Local energies for the spin-1 XXZ model on a star with four arms

The bonds ⟨ij⟩ are 1–2, 1–3, 1–4, 1–5. H = Σ J [SᵢˣSⱼˣ + SᵢʸSⱼʸ + Δ SᵢᶻSⱼᶻ], in the sector whose total Sᶻ is N below its maximum. Enclose the lowest eigenvalue E₀ for
  (a) N = 5; J = 2; Δ = −1/2
  (b) N = 5; J = 2; Δ = 1/2

Bounds are rounded outwards (lower ones down, upper ones up). Percentages come from the rounded numbers as printed.

(a) Turn site 1 by π about z, which reverses the sign of the transverse terms (Marshall). Label each site by its number m of steps down from Sᶻ = 1, and write each coefficient as ψ times the root of the product of the binomial coefficients C(2, m). No off-diagonal element is positive, so by Perron–Frobenius some ground state is nonnegative and has every symmetry. Up to the site permutations (2 3 4 5) and (2 3), and flipping all spins, the amplitudes (with their weights) are ψ₁ on 22100 (48), ψ₂ on 21110 (64), ψ₃ on 12200 (12), ψ₄ on 12110 (96), ψ₅ on 11111 (32). The weight w counts the configurations that share an amplitude, times that product. H is symmetric for the squared norm Σ wψ², and ⟨H⟩ = Σ wψ(Hψ)/Σ wψ². On the amplitudes, H acts as
  (Hψ)₁ = ψ₁ − 2ψ₃ − 8ψ₄
  (Hψ)₂ = ψ₂ − 6ψ₄ − 4ψ₅
  (Hψ)₃ = −8ψ₁
  (Hψ)₄ = −4ψ₁ − 4ψ₂
  (Hψ)₅ = −8ψ₂
The row sums are −9, −9, −8, −8, −8, so E₀ ≥ −9 (Gershgorin).

For any positive ψ, the lowest level is a weighted average of the entry-by-entry ratios Hψ/ψ, as the overlap of ψ with that nonnegative ground state shows. So the least ratio is a lower bound (Barta), while ⟨H⟩ is an upper bound. ψ = (18, 18, 17, 17, 17) gives Hψ = (−152, −152, −144, −144, −144), with ratios of about −8.44, −8.44, −8.47, −8.47, −8.47. The least gives E₀ ≥ −144/17 ≥ −8.4706, and ⟨H⟩ = (−131328 − 175104 − 29376 − 235008 − 78336)/(15552 + 20736 + 3468 + 27744 + 9248) ≤ −8.4582.

ψ = (37, 37, 35, 35, 35) gives Hψ = (−313, −313, −296, −296, −296), with ratios of about −8.46, −8.46, −8.46, −8.46, −8.46. The least gives E₀ ≥ −313/37 ≥ −8.4595, and ⟨H⟩ = (−555888 − 741184 − 124320 − 994560 − 331520)/(65712 + 87616 + 14700 + 117600 + 39200) ≤ −8.4582.

Hence −8.4595 ≤ E₀ ≤ −8.4582, a gap of 0.015% of the trial energy's depth below the best unsymmetrized configuration (at 0). Numerically (uncertified) E₀ ≈ −8.45824, so the lower bound has 97% of the slack.

(b) Now
  (Hψ)₁ = −ψ₁ − 2ψ₃ − 8ψ₄
  (Hψ)₂ = −ψ₂ − 6ψ₄ − 4ψ₅
  (Hψ)₃ = −8ψ₁
  (Hψ)₄ = −4ψ₁ − 4ψ₂
  (Hψ)₅ = −8ψ₂
The row sums are −11, −11, −8, −8, −8, so E₀ ≥ −11.

ψ = (6, 6, 5, 5, 5) gives Hψ = (−56, −56, −48, −48, −48), with ratios of about −9.33, −9.33, −9.6, −9.6, −9.6. The least gives E₀ ≥ −48/5 = −9.6, and ⟨H⟩ = (−16128 − 21504 − 2880 − 23040 − 7680)/(1728 + 2304 + 300 + 2400 + 800) = −2544/269 ≤ −9.4572.

ψ = (13, 13, 11, 11, 11) gives Hψ = (−123, −123, −104, −104, −104), with ratios of about −9.46, −9.46, −9.45, −9.45, −9.45. The least gives E₀ ≥ −123/13 ≥ −9.4616, and ⟨H⟩ = (−76752 − 102336 − 13728 − 109824 − 36608)/(8112 + 10816 + 1452 + 11616 + 3872) ≤ −9.4582.

Hence −9.4616 ≤ E₀ ≤ −9.4582, a gap of 0.040% of the trial energy's depth below the best unsymmetrized configuration (at −1). Numerically E₀ ≈ −9.45824, so the lower bound has 99% of the slack.